The order of the levels of a sum of two powers

In the continuum in three dimensions, H = −∇² + V(r) (ħ = 1, mass ½), with V(r) = √r − 15/√r. A level's label starts with its number of radial nodes plus one. In what order do the lowest levels come, and how short a proof does each step have?

Bounds are rounded outwards (lower ones down, upper ones up), and each staircase's heights away from the curve that it bounds, sometimes with an extra margin. Gaps between levels come from the printed numbers.

At a fixed energy ε, w = √r times the radial function obeys w″ = Qw in the variable ln r, with Q = (ℓ + ½)² + r²(V − ε). By Sturm's theorem its zeros count the sector's levels below ε, and raising Q can only remove zeros. So a staircase above Q can prove that one level is below ε, and a staircase below Q that the next is above. The table lists consecutive levels from a validated integration, with the running number of states, not counting spin. It then gives the uncertified kinetic energy, the gap to the next level, between the middles of their intervals and relative to the lower one's kinetic energy, a separating ε, and the fewest steps found for the two staircases, with at most 60 each and round radii.

level | E between | states | ⟨T⟩ | gap | ε | steps
1s | −15.455 and −15.454 | 1 | 5.65 | 105% | −11 | 5 + 3
1p | −9.506 and −9.505 | 4 | 3.89 | 26% | −9 | 14 + 21
2s | −8.480 and −8.479 | 5 | 3.65 | 46% | −7.3 | 10 + 5
1d | −6.806 and −6.805 | 10 | 3.18 | 18% | −6.6 | 19 + 16
2p | −6.231 and −6.230 | 13 | 3.08 | 19% | −5.9 | 22 + 44
3s | −5.644 and −5.643 | 14 | 2.97 | 16% | −5.3 | 33 + 13
1f | −5.161 and −5.160 | 21 | 2.79 | 14% | −5 | 16 + 18
2d | −4.766 and −4.765 | 26 | 2.74 | 14% | −4.6 | 31 + 30
3p | −4.369 and −4.368 | 29 | 2.69 | – | – | –

Two of these pairs of staircases are written out below. On a step of height ±k², let a be k times its length in ln r. Then y = w′/w becomes k(y + k tanh a)/(k + y tanh a) for +k², and k(y − k tan a)/(k + y tan a) for −k². A finite first step starts w at y = k, and the last step adds a zero if it's entered with y < −k. A wall is an infinitely high step, which starts w at zero or ends the count. Each row gives the radius where a step ends, its height (proved in interval arithmetic), a, the new y and the zeros so far. The proof itself uses unrounded a and y.

For 2s < −7.3, Q = 0.25 − 15r^(3/2) + 7.3r² + r^(5/2), and a staircase above Q must give at least two zeros:
r | height | a | y | zeros
0.12 | 0.26 | – | 0.5099 | 0
0.21 | −0.26 | 0.2853 | 0.2786 | 0
0.31 | −0.85 | 0.3591 | −0.06058 | 0
0.45 | −1.58 | 0.4684 | −0.7140 | 0
1.15 | −2.66 | 1.530 | 4.178 | 1
2.05 | −7.08 | 1.538 | −1.575 | 1
2.45 | −4.05 | 0.3587 | −3.297 | 1
2.95 | 2.73 | 0.3069 | −6.904 | 1
4.2 | 36.07 | 2.122 | 9.128 | 2
∞ | wall | – | – | 2

For 1d > −7.3, Q = 6.25 − 15r^(3/2) + 7.3r² + r^(5/2), and a staircase below Q must give no zeros:
r | height | a | y | zeros
0.71 | 1.38 | – | 1.175 | 0
1.05 | −0.72 | 0.3320 | 0.5972 | 0
2.55 | −2.19 | 1.313 | −1.982 | 0
3.5 | 3.02 | 0.5503 | −2.594 | 0
∞ | 20.37 | – | k ≈ 4.513 | 0

For 1f < −5, Q = 12.25 − 15r^(3/2) + 5r² + r^(5/2), and a staircase above Q must give at least one zero:
r | height | a | y | zeros
0.81 | 12.26 | – | 3.501 | 0
1.1 | 5.19 | 0.6972 | 2.531 | 0
1.3 | 2.27 | 0.2517 | 2.052 | 0
1.5 | 0.4 | 0.09050 | 1.632 | 0
1.65 | −1.3 | 0.1087 | 1.304 | 0
1.85 | −2.43 | 0.1783 | 0.8886 | 0
2.05 | −3.72 | 0.1980 | 0.4592 | 0
2.25 | −4.74 | 0.2027 | 0.01136 | 0
2.9 | −5.45 | 0.5925 | −1.555 | 0
3.2 | −4.09 | 0.1991 | −2.323 | 0
3.5 | −1.8 | 0.1202 | −3.143 | 0
3.8 | 1.49 | 0.1004 | −4.069 | 0
4.2 | 7.49 | 0.2739 | −5.539 | 0
4.8 | 20.19 | 0.6000 | −9.247 | 0
6.3 | 73.13 | 2.325 | 14.08 | 1
∞ | wall | – | – | 1

For 2d > −5, Q = 6.25 − 15r^(3/2) + 5r² + r^(5/2), and a staircase below Q must give at most one zero:
r | height | a | y | zeros
0.48 | 2.5 | – | 1.581 | 0
0.63 | 1 | 0.2719 | 1.301 | 0
0.75 | −0.2 | 0.07797 | 1.031 | 0
0.87 | −1.5 | 0.1818 | 0.6982 | 0
0.99 | −2.7 | 0.2123 | 0.3151 | 0
1.1 | −3.8 | 0.2054 | −0.08801 | 0
1.2 | −4.7 | 0.1886 | −0.5058 | 0
1.3 | −5.7 | 0.1911 | −1.009 | 0
1.45 | −6.9 | 0.2868 | −2.012 | 0
1.7 | −8.8 | 0.4719 | −5.392 | 0
3.2 | −12 | 2.191 | −0.1707 | 1
3.5 | −10.1 | 0.2848 | −1.119 | 1
3.8 | −7.9 | 0.2311 | −1.964 | 1
4.1 | −4.6 | 0.1630 | −2.728 | 1
4.4 | −0.2 | 0.03158 | −3.396 | 1
4.8 | 5.2 | 0.1984 | −4.164 | 1
5.5 | 14.1 | 0.5112 | −5.014 | 1
∞ | 34.9 | – | k ≈ 5.908 | 1